The order of levels in a quadratic-plus-sextic potential in three dimensions

(a) A particle in three dimensions has H = −∇² + V with V = 4r⁶ + 4r² (ħ²/2m = 1). Let E(n, ℓ) be the level with n radial nodes and angular momentum ℓ ≥ 0. Place E(1, 0) among the nodeless levels E(0, ℓ).
(b) Place E(1, 2) among the nodeless levels E(0, ℓ). The rest is as in (a).

Bounds are rounded outwards (lower ones down, upper ones up). Percentages come from the rounded numbers as printed.

(a) Sector ℓ = 0. Here ∇²ψ = ψ″ + 2ψ′/r, with weight r². The harmonic potential V₀ = 16r² has levels eₙ = 4(4n + 3). Since
  V − V₀ + 8 = 4r⁶ − 12r² + 8 = (r² − 1)²(4r² + 8) ≥ 0
min–max gives E(1, 0) ≥ 28 − 8 = 20.

Take φ = e^(−9r²/4) and the orthogonal χ = (r² − 1/3)φ. Matrix elements are taken as (g, Hh) = ∫(g′h′ + Vgh). Averaging over the normalized φ², ⟨rⁿ⁺²⟩/⟨rⁿ⟩ = (n + 3)/9, so ⟨r²⟩ = 1/3, ⟨r⁴⟩ = 5/27, ⟨r⁶⟩ = 35/243, ⟨r⁸⟩ = 35/243 and ⟨r¹⁰⟩ = 385/2187. Then
  (φ, Hφ) = ⟨4r⁶ + 97r²/4⟩ = 140/243 + 97/12 = 8417/972
  (φ, Hχ) = ⟨4r⁸ − 4r⁶/3 + 97r⁴/4 − 205r²/12⟩ = 140/243 − 140/729 + 485/108 − 205/36 = −1195/1458
  (χ, Hχ) = ⟨4r¹⁰ − 8r⁸/3 + 889r⁶/36 − 205r⁴/6 + 457r²/36⟩ = 1540/2187 − 280/729 + 31115/8748 − 1025/162 + 457/108 = 2597/1458
  ‖χ‖² = ⟨r⁴ − 2r²/3 + 1/9⟩ = 5/27 − 2/9 + 1/9 = 2/27
The Ritz values solve (E − 8417/972)(E − 2597/108) = 1428025/157464, so E(0, 0) ≤ 15895/972 − √((3739/486)² + 1428025/157464) < 8.10 and E(1, 0) ≤ 15895/972 + √((3739/486)² + 1428025/157464) < 24.62.

Sector ℓ = 1, where ψ = rf(r) times a harmonic and the weight is r⁴. The state f = e^(−ar²/2) has ⟨rⁿ⁺²⟩/⟨rⁿ⟩ = (n + 5)/(2a), and kinetic energy 5a/2. So ⟨H⟩ = 5a/2 + 315/(2a³) + 10/a, which has a minimum near a = 3.99, and a = 4 gives E(0, 1) ≤ 10 + 315/128 + 5/2 = 1915/128 < 14.97.

Sector ℓ = 3, where ψ = r³f(r) times a harmonic and the weight is r⁸. Here H ≥ inf U with U = V + div W − W² and div W = W′ + 8W/r. For W = 4r,
  div W = 36 and W² = 16r²
  U = 4r⁶ − 12r² + 36
  U − 28 = 4r⁶ − 12r² + 8 = (r² − 1)²(4r² + 8) ≥ 0
so E(0, 3) ≥ 28.

So E(0, 1) < E(1, 0) < E(0, 3), with 20.00 ≤ E(1, 0) ≤ 24.62, a width of 29% of its numerical height above E(0, 0). These bounds don't place E(0, 2). Numerically (uncertified), E(1, 0) ≈ 24.078, E(0, 0) ≈ 8.040, E(0, 1) ≈ 14.710, E(0, 2) ≈ 22.305 and E(0, 3) ≈ 30.737.

(b) Sector ℓ = 2. Writing ψ = r²Yf(r), with Y a spherical harmonic, makes f a radial function in 7 dimensions, with ∇²f = f″ + 6f′/r and weight r⁶. The harmonic potential V₀ = 25r² has levels eₙ = 5(4n + 7). Since
  V − V₀ + 75/4 = 4r⁶ − 21r² + 75/4 = 4r²(r² − 3/2)² + 12(r² − 5/4)² ≥ 0
min–max gives E(1, 2) ≥ 55 − 75/4 = 145/4.

Take φ = r e^(−3r²) and the orthogonal χ = (r² − 3/4)φ. Averaging over the normalized φ², ⟨rⁿ⁺²⟩/⟨rⁿ⟩ = (n + 9)/12, so ⟨1/r²⟩ = 12/7, ⟨r²⟩ = 3/4, ⟨r⁴⟩ = 11/16, ⟨r⁶⟩ = 143/192, ⟨r⁸⟩ = 715/768 and ⟨r¹⁰⟩ = 12155/9216. Then
  (φ, Hφ) = ⟨4r⁶ + 40r² − 12 + 1/r²⟩ = 143/48 + 30 − 12 + 12/7 = 7625/336
  (φ, Hχ) = ⟨4r⁸ − 3r⁶ + 40r⁴ − 54r² + 12 − 3/(4r²)⟩ = 715/192 − 143/64 + 55/2 − 81/2 + 12 − 9/7 = −535/672
  (χ, Hχ) = ⟨4r¹⁰ − 6r⁸ + 169r⁶/4 − 96r⁴ + 135r²/2 − 45/4 + 9/(16r²)⟩ = 12155/2304 − 715/128 + 24167/768 − 66 + 405/8 − 45/4 + 27/28 = 44323/8064
  ‖χ‖² = ⟨r⁴ − 3r²/2 + 9/16⟩ = 11/16 − 9/8 + 9/16 = 1/8
The Ritz values solve (E − 7625/336)(E − 44323/1008) = 286225/56448, so E(0, 2) ≤ 33599/1008 − √((383/36)² + 286225/56448) < 22.46 and E(1, 2) ≤ 33599/1008 + √((383/36)² + 286225/56448) < 44.21.

Sector ℓ = 3, where ψ = r³f(r) times a harmonic and the weight is r⁸. The state f = e^(−ar²/2) has ⟨rⁿ⁺²⟩/⟨rⁿ⟩ = (n + 9)/(2a), and kinetic energy 9a/2. So ⟨H⟩ = 9a/2 + 1287/(2a³) + 18/a, which has a minimum near a = 4.78, and a = 5 gives E(0, 3) ≤ 45/2 + 1287/250 + 18/5 = 3906/125 < 31.25.

Sector ℓ = 5, where ψ = r⁵f(r) times a harmonic and the weight is r¹². Here H ≥ inf U with U = V + div W − W² and div W = W′ + 12W/r. For W = 5r,
  div W = 65 and W² = 25r²
  U = 4r⁶ − 21r² + 65
  U − 185/4 = 4r⁶ − 21r² + 75/4 = 4r²(r² − 3/2)² + 12(r² − 5/4)² ≥ 0
so E(0, 5) ≥ 185/4 = 46.25.

So E(0, 3) < E(1, 2) < E(0, 5), with 36.25 ≤ E(1, 2) ≤ 44.21, a width of 37% of its numerical height above E(0, 2). These bounds don't place E(0, 4). Numerically (uncertified), E(1, 2) ≈ 43.663, E(0, 2) ≈ 22.305, E(0, 3) ≈ 30.737, E(0, 4) ≈ 39.938 and E(0, 5) ≈ 49.853.